Free energy of the two-species Widom–Rowlinson gas on the quartz net

The infinite quartz net has sites A, B and C in each cell (x,y,z). The bonds are A–B, A–B(−1,0,0), A–C(−1,0,−1), A–C(0,−1,−1), B–C, B–C(0,−1,0) and their translates, where a bare letter means cell 0. Each site is empty (0, with n = 0) or holds a particle a or b (n = 1). cᵢⱼ is 1 for two particles of different species and otherwise 0. The Boltzmann weight has a factor (1 − cᵢⱼ) for each bond and (1/2)^nᵢ for each site. Z sums these weights on a box of N sites with free boundaries. Bound p = lim (ln Z)/N, which is −βf per site.

Bounds are rounded outwards (lower ones down, upper ones up). Gaps and percentages come from the printed numbers.

Give the states 0, a, b independent probabilities (2/3, 1/3, 0) on every site, which breaks no exclusion. By Gibbs–Bogoliubov, p is at least any state's entropy plus its mean log weight, here 0.6365 + (1/3) ln(1/2), so p ≥ 0.4054.

Order the sites by z, then y, then x, then letter, and write the weight as a product of one factor W per site, which depends on that site and on a few earlier ones, its shield. Summing over the last site turns its W into a number R(shield), and so on backwards, so each site multiplies Z by between min R and max R. Moving a positive factor from some sites in one W to their translates in another leaves p unchanged, and can make R more even. Each site is numbered 0, and its shield 1, 2, … is the first k of its list, but always includes those before the semicolon, with which it interacts.
A: B(−1,0,0), C(−1,0,−1), C(0,−1,−1); C(0,−1,0), C(0,0,−1), C(1,−1,−1), C(1,−1,0), C(1,0,−1)
B: A, C(0,−1,0); C(0,0,−1), C(1,−1,−1), C(1,−1,0), C(1,0,−1), C(0,1,−1), C(−1,1,−1)
C: B; C(1,−1,0), C(0,1,−1), C(−1,1,−1), C(0,0,−1), C(1,0,−1), C(−1,0,0), C(2,−1,0)
Shield states are listed up to permuting the species. States that break an exclusion within the shield cannot occur, and are left out.

With nothing moved, only the sites that interact with site 0 matter.
A: W = (1 − c₀₁)(1 − c₀₂)(1 − c₀₃) · (1/2)^n₀, so R(000) = 1 + 2×1/2 = 2, R(0ab) = R(a0b) = R(aab) = R(ab0) = R(aba) = R(abb) = 1, and otherwise R = 3/2.
B: W = (1 − c₀₁)(1 − c₀₂) · (1/2)^n₀, so R(00) = 1 + 2×1/2 = 2, R(0a) = R(a0) = R(aa) = 1 + 1/2 = 3/2, R(ab) = 1.
C: W = (1 − c₀₁) · (1/2)^n₀, so R(0) = 1 + 2×1/2 = 2, R(a) = 1 + 1/2 = 3/2.
Hence 1 × 1 × 3/2 ≤ e^(3p) ≤ 2 × 2 × 2, and 0.135 ≤ p ≤ 0.694.

At k = 1, move factors from 1 of A to 0 of B; 3 of A to 0 of C; 1 of B to 0 of A and 1 of C to 0 of B.
A: W = (1 − c₀₁)(1 − c₀₂)(1 − c₀₃) · (1/2)^n₀ · (7/6)^(n₁ + n₃) · (3/4)^n₀, so R(000) = 1 + 2×3/8 = 7/4, R(0a0) = 1 + 3/8 = 11/8, R(0ab) = R(ab0) = 7/6, R(a0a) = R(aaa) = 49/36 + 49/96 = 539/288, R(a0b) = R(aab) = R(aba) = R(abb) = 49/36, and otherwise R = 77/48.
B: W = (1 − c₀₁)(1 − c₀₂) · (1/2)^n₀ · (6/7)^n₀ · (4/3)^(−n₀ + n₁), so R(00) = 1 + 2×9/28 = 23/14, R(0a) = 1 + 9/28 = 37/28, R(a0) = R(aa) = 4/3 + 3/7 = 37/21, R(ab) = 4/3.
C: W = (1 − c₀₁) · (1/2)^n₀ · (6/7)^n₀ · (4/3)^n₁, so R(0) = 1 + 2×3/7 = 13/7, R(a) = 4/3 + 4/7 = 40/21.
Hence 7/6 × 37/28 × 13/7 ≤ e^(3p) ≤ 539/288 × 37/21 × 40/21, and 0.350 ≤ p ≤ 0.613.

At k = 4, move factors from 2 of A to 0 of C; 1 of B to 0 of A; 2 of B to 0 of C; 1 of C to 0 of B; 1,2 of B to 0,4 of A and 1,3 of A to 0,4 of B.
A: W = (1 − c₀₁)(1 − c₀₂)(1 − c₀₃) · (1/2)^n₀ · (5/4)^(c₁₃ − n₀ + n₀n₄ + n₂) · (5/7)^c₀₄. The 41 sums run from R(0ab0) = 5/4 to R(0a0a) = 5/4 + 5/8 = 15/8.
B: W = (1 − c₀₁)(1 − c₀₂) · (1/2)^n₀ · (5/4)^(−c₀₄ − n₀ + n₁ − n₁n₂ + n₂) · (7/5)^c₁₂, so R(0000) = R(00a0) = 1 + 2×2/5 = 9/5, R(000a) = R(00aa) = R(00ab) = 1 + 2/5 + 8/25 = 43/25, R(0a0b) = R(0aab) = R(0abb) = R(a00b) = R(a0ab) = R(a0bb) = R(aa0b) = R(aaab) = R(aabb) = 5/4 + 2/5 = 33/20, and otherwise R = 7/4.
C: W = (1 − c₀₁) · (1/2)^n₀ · (4/5)^(2n₀ − n₁), so R(0000) = R(000a) = R(00a0) = R(00aa) = R(00ab) = R(0a00) = R(0a0a) = R(0a0b) = R(0aa0) = R(0aaa) = R(0aab) = R(0ab0) = R(0aba) = R(0abb) = 1 + 2×8/25 = 41/25, and otherwise R = 33/20.
Hence 5/4 × 33/20 × 41/25 ≤ e^(3p) ≤ 15/8 × 9/5 × 33/20, and 0.406 ≤ p ≤ 0.573.

Next, arbitrary moved factors are optimized for each side separately, the lower one by a local search. The upper bound is then the Markov entropy decomposition, which replaces the entropy per site by that of a site given its shield. Gaps are relative to Δ ≈ 0.507, the midpoint of the best bounds.
k | shield states | p ≥ | p ≤ | gap/Δ | time
1 | 21 | 0.479 | 0.578 | 20% | 0.2 s
2 | 24 | 0.480 | 0.556 | 15% | 0.2 s
3 | 42 | 0.484 | 0.552 | 13% | 0.2 s
4 | 123 | 0.490 | 0.521 | 6.1% | 0.3 s
5 | 366 | 0.500 | 0.515 | 3.0% | 0.5 s
6 | 1,095 | 0.5035 | 0.5128 | 1.8% | 2 s
7 | 3,282 | 0.5045 | 0.5105 | 1.2% | 6 s
8 | 9,843 | 0.5049 | 0.5099 | 0.99% | 42 s

Adding C(0,−1,0) for A, C(1,−1,−1) for B and C(−1,1,−1) for C at k = 4 divides the gap by 2.2, while adding C(0,0,−1) for B and C(0,1,−1) for C at k = 3 removes 11% of it. The Bethe approximation, 0.5070, is not excluded by the bounds. At k = 5, the upper bound is 0.694 with nothing moved, 0.578 with one-site factors, 0.519 with pairs and 0.515 with triples, as with all factors.

The local distribution that attains the k = 8 upper bound has, uncertified, ⟨nᵢ⟩ = 0.320, against 0.333 in the product state. With the weight (1/2)^(nᵢ) changed to w^(nᵢ), the bounds on p are these.
w | product state ≥ | k = 5 ≥ | k = 5 ≤
1/5 | 0.182 | 0.2717 | 0.2739
1/3 | 0.287 | 0.3874 | 0.3939
2/5 | 0.336 | 0.4357 | 0.4452
1/2 | 0.405 | 0.500 | 0.515
3/5 | 0.470 | 0.556 | 0.578
2/3 | 0.510 | 0.591 | 0.616
4/5 | 0.587 | 0.653 | 0.688